Which solvable potential comes closest to a Cornell potential with a softened coupling for bottom–charm mesons?

In the continuum in three dimensions, H = −0.4∇² + V(r), in GeV and GeV⁻¹, for a reduced mass of 1.25, with V(r) = −0.6(1 − e^(−r))/r + 0.16r. With n radial nodes, bound the levels (n = 0, ℓ = 1), (n = 1, ℓ = 0), (n = 0, ℓ = 2) and (n = 1, ℓ = 1) by pointwise comparison with solvable potentials. Errors, in brackets, are relative to the kinetic energy.

Bounds are rounded outwards (lower ones down, upper ones up); bounds on U − W may have an extra margin. Errors and the gap come from the printed numbers.

Let U be V plus the centrifugal term. If U − W ≥ c everywhere, min–max puts each level above c plus W's level, and U − W ≤ c puts it below. Each c is proved in interval arithmetic, for rounded parameters. Only some of the forms tried are listed. On each side the last is the best, leaving aside any that barely improves on a simpler one. Errors are measured from the middle of the node count's interval.

For n = 0, ℓ = 1, U = −0.6(1 − e^(−r))/r + 0.16r + 0.8/r², and a validated node count gives 0.51959 < E < 0.51960, with a kinetic energy near 0.300.
- The Coulomb form, W = 0.4[s(s − 1)/r² − b/r], has the level 0.4[−b²/(2n + 2s)²]. With s = 2 and b = 3.32: W = 0.8/r² − 1.328/r and U − W ≥ 0.71, tightest at r ≈ 2.4. Adding 0.4[−(3.32/4)²] ≈ −0.2756 gives E ≥ 0.434 (29%).
- The Pöschl–Teller form, W = 0.4[α²s(s − 1)/sinh²(αr) − α²b(b + 1) sech²(αr)], has the level 0.4[−α²(b − s − 2n)²] if b > s + 2n. With α = 0.24, s = 1.82 and b = 6.46: W = 0.034384896/sinh²(0.24r) − 1.110334464 sech²(0.24r) and U − W ≥ 1.00837, tightest at r ≈ 1.6 and 3.6. Adding 0.4[−(0.24·4.64)²] ≈ −0.49604 gives E ≥ 0.5123 (2.4%).
- From below, the search found no gain from moving s away from 2 in the Coulomb form.
- The oscillator form, W = 0.4[s(s − 1)/r² + b²r²], has the level 0.4[b(4n + 2s + 1)]. With s = 2 and b = 0.311: W = 0.8/r² + 0.0386884r² and U − W ≤ −0.0565, tightest at r ≈ 2.8. Adding 0.4[0.311·5] ≈ 0.6220 gives E ≤ 0.566 (15%).
- The trigonometric Rosen–Morse form, W = 0.4[s(s − 1)α²/sin²(αr) − bα cot(αr)], has the level 0.4[−b²/(2n + 2s)² + α²(n + s)²] inside a wall at π/α. With α = 0.37, s = 2.53 and b = 3.6: W = 0.211970484/sin²(0.37r) − 0.5328 cot(0.37r) and U − W ≤ 0.3809, tightest at r ≈ 1.6 and 3.5. Adding 0.4[0.9361² − (3.6/5.06)²] ≈ 0.14804 gives E ≤ 0.5290 (3.1%).
- From above, the search found no gain from moving s away from 2 in the oscillator form.
The gap is 5.6%. This is how far the two best curves lie from U:
r | 1 | 1.7 | 2.7 | 3.7 | 5
probability inside r | 2% | 14% | 52% | 84% | 98%
Pöschl–Teller, below | 0.0355 | 0.0007 | 0.0039 | 0.0001 | 0.0280
trigonometric Rosen–Morse, above | 0.0475 | 0.0006 | 0.0033 | 0.0005 | 0.0502

For n = 1, ℓ = 0, U = −0.6(1 − e^(−r))/r + 0.16r, and a validated node count gives 0.6926 < E < 0.6927, with a kinetic energy near 0.344.
- Pöschl–Teller, with α = 0.27, s = 0.91 and b = 6.09: W = −0.002388204/sinh²(0.27r) − 1.259073396 sech²(0.27r) and U − W ≥ 0.9605, tightest at r ≈ 0.64 and 4.1. Adding 0.4[−(0.27·3.18)²] ≈ −0.2949 gives E ≥ 0.665 (8.0%).
- Oscillator, with s = 1 and b = 0.262: W = 0.0274576r² and U − W ≤ 0.0581, tightest at r ≈ 3.6. Adding 0.4[0.262·7] ≈ 0.7336 gives E ≤ 0.792 (29%).
- Trigonometric Rosen–Morse, with α = 0.4, s = 1.58 and b = 2.7: W = 0.0586496/sin²(0.4r) − 0.432 cot(0.4r) and U − W ≤ 0.4262, tightest at r ≈ 0.82 and 4.4. Adding 0.4[1.032² − (2.7/5.16)²] ≈ 0.3165 gives E ≤ 0.743 (15%).

For n = 0, ℓ = 2, U = −0.6(1 − e^(−r))/r + 0.16r + 2.4/r², and a validated node count gives 0.75412 < E < 0.75413, with a kinetic energy near 0.358.
- Coulomb, with s = 3 and b = 5.53: W = 2.4/r² − 2.212/r and U − W ≥ 1.0231, tightest at r ≈ 3.3. Adding 0.4[−(5.53/6)²] ≈ −0.3398 gives E ≥ 0.683 (20%).
- Pöschl–Teller, with α = 0.18, s = 2.75 and b = 9.57: W = 0.06237/sinh²(0.18r) − 1.310967504 sech²(0.18r) and U − W ≥ 1.35282, tightest at r ≈ 2.3 and 4.3. Adding 0.4[−(0.18·6.82)²] ≈ −0.60280 gives E ≥ 0.7500 (1.2%).
- Oscillator, with s = 3 and b = 0.261: W = 2.4/r² + 0.0272484r² and U − W ≤ 0.0609, tightest at r ≈ 3.7. Adding 0.4[0.261·7] ≈ 0.7308 gives E ≤ 0.792 (11%).
- Trigonometric Rosen–Morse, with α = 0.28, s = 3.72 and b = 5.74: W = 0.317313024/sin²(0.28r) − 0.64288 cot(0.28r) and U − W ≤ 0.56313, tightest at r ≈ 2.3 and 4.5. Adding 0.4[1.0416² − (5.74/7.44)²] ≈ 0.19588 gives E ≤ 0.7591 (1.4%).

For n = 1, ℓ = 1, U = −0.6(1 − e^(−r))/r + 0.16r + 0.8/r², and a validated node count gives 0.8968 < E < 0.8969, with a kinetic energy near 0.398.
- Coulomb, with s = 2 and b = 5.5: W = 0.8/r² − 2.2/r and U − W ≥ 1.0194, tightest at r ≈ 3.3. Adding 0.4[−(5.5/6)²] ≈ −0.3361 gives E ≥ 0.683 (54%).
- Pöschl–Teller, with α = 0.19, s = 1.81 and b = 9.41: W = 0.021170484/sinh²(0.19r) − 1.414514964 sech²(0.19r) and U − W ≥ 1.3356, tightest at r ≈ 1.4 and 5.0. Adding 0.4[−(0.19·5.6)²] ≈ −0.4528 gives E ≥ 0.882 (3.7%).
- Oscillator, with s = 2 and b = 0.232: W = 0.8/r² + 0.0215296r² and U − W ≤ 0.1526, tightest at r ≈ 4.4. Adding 0.4[0.232·9] ≈ 0.8352 gives E ≤ 0.988 (23%).
- Trigonometric Rosen–Morse, with α = 0.3, s = 2.71 and b = 4.76: W = 0.1668276/sin²(0.3r) − 0.5712 cot(0.3r) and U − W ≤ 0.5862, tightest at r ≈ 1.5 and 5.2. Adding 0.4[1.113² − (4.76/7.42)²] ≈ 0.3309 gives E ≤ 0.918 (5.3%).

By these comparisons, the step from (n = 0, ℓ = 1) up to (n = 1, ℓ = 0) is between 0.136 and 0.231, which proves their order.